Intermediate Hamiltonians for a spiked oscillator

In the continuum in three dimensions, H = −∇² + V(r) (ħ = 1, mass ½), with V(r) = r² + 100/r⁴. Bound the lowest level E with ℓ = 0 and with ℓ = 1, by splitting off a solvable harmonic Hamiltonian H₀ and projecting the rest on N functions. Errors, in brackets, are relative to the kinetic energy.

Bounds are rounded outwards (lower ones down, upper ones up). Errors come from the printed numbers.

Write H = H₀ + W with W > 0. By Cauchy–Schwarz, W ≥ Σ|i⟩(B⁻¹)ᵢⱼ⟨j| for any N functions, where Bᵢⱼ = ⟨i|1/W|j⟩. Bazley takes H₀'s lowest eigenstates, so the levels are bounded below by those of an N×N matrix, but capped at the first level of H₀ that is left out. Ritz's upper bound uses ⟨i|W|j⟩ in place of B⁻¹. Integrals and eigenvalues are enclosed in interval arithmetic, and errors are measured from the middle of a validated node count's interval. The tables give that matrix's lowest eigenvalue (the lower end of its enclosure), the cap, and the resulting bounds.

For ℓ = 0, 11.265080 < E < 11.265081, with a kinetic energy near 1.27, and the next level is between 15.94730 and 15.94731, with a kinetic energy near 3.52. The base potential r² leaves W = 100/r⁴. H₀'s levels begin 3, 7 and 11, and its first two reduced radial functions are r e^(−r²/2) and (1 − 2r²/3)r e^(−r²/2). In the first, ⟨1/W⟩ = 3/80 = 0.0375, whose inverse 26.6667 replaces a ⟨W⟩ that diverges. For N = 2, with normalized functions, B ≈ [[0.0375000, −0.0612372], [−0.0612372, 0.187500]] and B⁻¹ ≈ [[57.1428, 18.6627], [18.6627, 11.4286]].
N | matrix's lowest | cap | lower | Ritz | lower, next level
1 | 29.67 | 7 | 7.00 (336%) | infinite | 7.00 (254%)
2 | 11.2979 | 11 | 11.00 (21%) | not tried | 11.00 (141%)
3 | 11.163 | 15 | 11.16 (8.3%) | not tried | 15.00 (27%)
4 | 11.2272 | 19 | 11.227 (3.0%) | not tried | 15.57 (11%)
6 | 11.26203 | 27 | 11.2620 (0.24%) | not tried | 15.917 (0.86%)
The cap sets the lower bound on E at N = 1 and 2.

Lowering the base to r² − 6 makes W more nearly constant, but lowers the caps. In its lowest state, ⟨1/W⟩ ≈ 0.0229659, whose inverse 43.5428 replaces a ⟨W⟩ that diverges. For N = 2, with normalized functions, B ≈ [[0.02296589, −0.02571953], [−0.02571953, 0.06404161]] and B⁻¹ ≈ [[79.1342, 31.7808], [31.7808, 28.3782]].
N | matrix's lowest | cap | lower | Ritz | lower, next level
1 | 40.54 | 1 | 1.0 (808%) | infinite | 1.0 (425%)
2 | 13.303 | 5 | 5.00 (493%) | not tried | 5.0 (311%)
3 | 11.2801 | 9 | 9.00 (178%) | not tried | 9.00 (197%)
4 | 11.26081 | 13 | 11.2608 (0.34%) | not tried | 13.00 (84%)
6 | 11.264586 | 21 | 11.26458 (0.039%) | not tried | 15.9437 (0.10%)
The cap sets the lower bound on E at N = 1, 2 and 3.
The lowered base gives the better lower bound on E at N = 4 and 6.

For ℓ = 1, 11.581617 < E < 11.581618, with a kinetic energy near 1.57, and the next level is between 16.23574 and 16.23575, with a kinetic energy near 3.79. With the base r², H₀'s levels begin 5, 9 and 13, and its first two reduced radial functions are r²e^(−r²/2) and (1 − 2r²/5)r²e^(−r²/2). In the first, ⟨1/W⟩ = 7/80 = 0.0875, whose inverse 11.4286 replaces ⟨W⟩ = 400/3 ≈ 133.333. For N = 2, with normalized functions, B ≈ [[0.08750000, −0.1106797], [−0.1106797, 0.2975000]] and B⁻¹ ≈ [[21.5873, 8.03118], [8.03118, 6.34920]].
N | matrix's lowest | cap | lower | Ritz | lower, next level
1 | 16.429 | 9 | 9.00 (164%) | 139 (8120%) | 9.00 (191%)
2 | 11.167 | 13 | 11.16 (27%) | 16.17 (292%) | 13.00 (85%)
3 | 11.5675 | 17 | 11.567 (0.93%) | 11.627 (2.9%) | 15.52 (19%)
4 | 11.57752 | 21 | 11.5775 (0.26%) | 11.614 (2.1%) | 16.211 (0.65%)
6 | 11.57894 | 29 | 11.5789 (0.17%) | 11.5854 (0.24%) | 16.218 (0.47%)
The cap sets the lower bound on E at N = 1.

Lowering the base to r² − 6 makes W more nearly constant, but lowers the caps. In its lowest state, ⟨1/W⟩ ≈ 0.0439658, whose inverse 22.7450 replaces ⟨W⟩ = 418/3 ≈ 139.333. For N = 2, with normalized functions, B ≈ [[0.0439658, −0.0326193], [−0.0326193, 0.0771622]] and B⁻¹ ≈ [[33.1385, 14.0088], [14.0088, 18.8818]].
N | matrix's lowest | cap | lower | Ritz | lower, next level
1 | 21.74 | 3 | 3.00 (547%) | 139 (8120%) | 3.0 (349%)
2 | 12.092 | 7 | 7.00 (292%) | 16.17 (292%) | 7.00 (244%)
3 | 11.58005 | 11 | 11.00 (37%) | 11.627 (2.9%) | 11.00 (138%)
4 | 11.57996 | 15 | 11.5799 (0.11%) | 11.614 (2.1%) | 15.00 (33%)
6 | 11.580746 | 23 | 11.58074 (0.056%) | 11.5854 (0.24%) | 16.2308 (0.13%)
The cap sets the lower bound on E at N = 1, 2 and 3.
The lowered base gives the better lower bound on E at N = 4 and 6.